Bose–Bose mixture on the zincblende lattice at filling 1 + 1

Each site of the infinite zincblende lattice (the diamond net, with A and B sites alternating) holds any number of bosons a and b, with n = n_a + n_b. An A site (1/2 of all) has 4 neighbours, and a B site has 4 neighbours.
H = −Σ_⟨ij⟩ K_ij + Σ u_i, with K_ij = a_i†a_j + ½b_i†b_j + h.c. and u = 15n_a(n_a − 1) + 15n_b(n_b − 1) + 60n_a n_b, to which B sites add 16n.
Bound e, the lowest energy per site at mean density ⟨n_a⟩ = 1 and ⟨n_b⟩ = 1.

Bounds and percentage ranges are rounded outwards (lower ends down, upper ends up). Gaps and other percentages come from the printed numbers.

Anderson's bound writes H as a sum of overlapping cluster Hamiltonians h, each at least its lowest level. A chemical potential handles the density: replacing u by v = u − 44n_a − 45.2n_b shifts e by −89.2. Each h conserves N = Σ n, so small N can be diagonalized (levels at or near the minimum are rounded down, to certified floors). For the tail of large N, h is bounded by a sum of one-site floors, since K_ij ≤ κ_i + κ_j with κ = n_a + ½n_b, and minimizing over the composition gives u ≥ 15n² − 15n before the shift on B. Of the coefficients of n_a and n_b, the lower is used for n.
A bond, from A to B, has h = −K₁₂ + ¼v₁ + ¼v₂. For N = 0…4 the lowest levels, with their (N_a, N_b), are 0, −11.362 (0, 1), −18.779 (0, 2), −22.701 (0, 3), −22.7041 (0, 4). For whole n the floor is 3.75n² − 15.75n ≥ 3n − 22.5 on A and 3.75n² − 11.75n ≥ 3n − 14.5 on B, so h ≥ 3N − 37, which is at least −22 from N = 5 on. So e ≥ 89.2 + 2 × (−22.7041) ≥ 43.791.

For the star of bonds around an A site, let h be u − 50n_a − 50.7n_b at the centre, plus the mean of u − 50n_a − 50.7n_b − 4K over its 4 neighbours. For N = 0…12 the lowest levels, with their (N_a, N_b), are 0, −50.724 (0, 1), −71.565 (0, 2), −80.529 (0, 3), −89.338 (0, 4), −97.992 (0, 5), −106.48 (0, 6), −108.586 (7, 0), −110.519 (8, 0), −111.561 (9, 0), −111.6351 (0, 10), −108.391 (11, 0), −103.451 (12, 0). For whole n the floor is 15n² − 69n ≥ 6n − 90 on the centre and 3.75n² − 13.25n ≥ 6n − 24 on each of 4 tips, so h ≥ 6N − 186, which is at least −108 from N = 13 on. The stars add up to H with u replaced by u − 50n_a − 50.7n_b, so e ≥ 100.7 + 1/2 × (−111.6351) ≥ 44.882.

Trial states bound e from above. The best Gutzwiller product of one-site states that was found without phase separation has n = 2 on A, and n = 2 on B. On-site energy 46 and hopping 0 give, allowing 0.001 for rounding errors, e ≤ 46.001. Products of clusters of 2 sites, holding 1/4 of the bonds, give 45.830. Those of 3 sites, holding 1/3 of the bonds, give 45.755. Separating the species, each at density 2, in a cluster product and a Mott state dressed with particle–hole pairs, gives 1/2 × 44.896 + 1/2 × 45.736, or e ≤ 45.316.

In the table, a cluster's bonds first have equal weights within a class, each with its share of its ends. Then each u, n_a, n_b and bond gets its own weight. The chemical potential is optimized for every entry. Sectors up to the listed N are certified one by one, on symmetric states, which hold the lowest level by Perron–Frobenius. An asterisk means that the tail's floor is reached, so a higher N could do better. Gaps from the reweighted bounds to 45.316 are relative to T = 2.01, the size of the retained hopping energy in the phase-separated state.
clusters | sites | N ≤ | states in the largest sector | e ≥ (equal) | e ≥ (reweighted) | gap | seconds
bonds | 2 | 18 | 100 | 43.834 | 43.834 | 74% | 2
pairs of adjacent bonds | 3, 3 | 9 | 162 | 44.357 | 44.510 | 40% | 2
stars | 5, 5 | 14 | 5851 | 44.832 | 44.900* | 21% | 21

For the stars, leaving the weights of n, of u or of the bonds unoptimized gives 44.881, 44.883 or 44.882. With all weights free, also making equivalent sites agree on every P(n) up to n = 5 gives 44.913. Thus 44.913 ≤ e ≤ 45.316, and the Gutzwiller bound is too high by 34% to 55% of T.

With the hopping scaled by s, using reweighted pairs of adjacent bonds:
s | e ≥ | Gutzwiller e ≤
1/4 | 45.908 | 46.001
1/2 | 45.623 | 46.001
3/4 | 45.148 | 46.001
5/4 | 43.743 | 45.963
3/2 | 42.876 | 45.834
2 | 40.926 | 45.402
As e is concave in s, the true hopping energy at s = 1 is at least (40.926 − 45.316)/1 = −4.39 and at most (45.316 − 45.908)/0.75 < −0.789.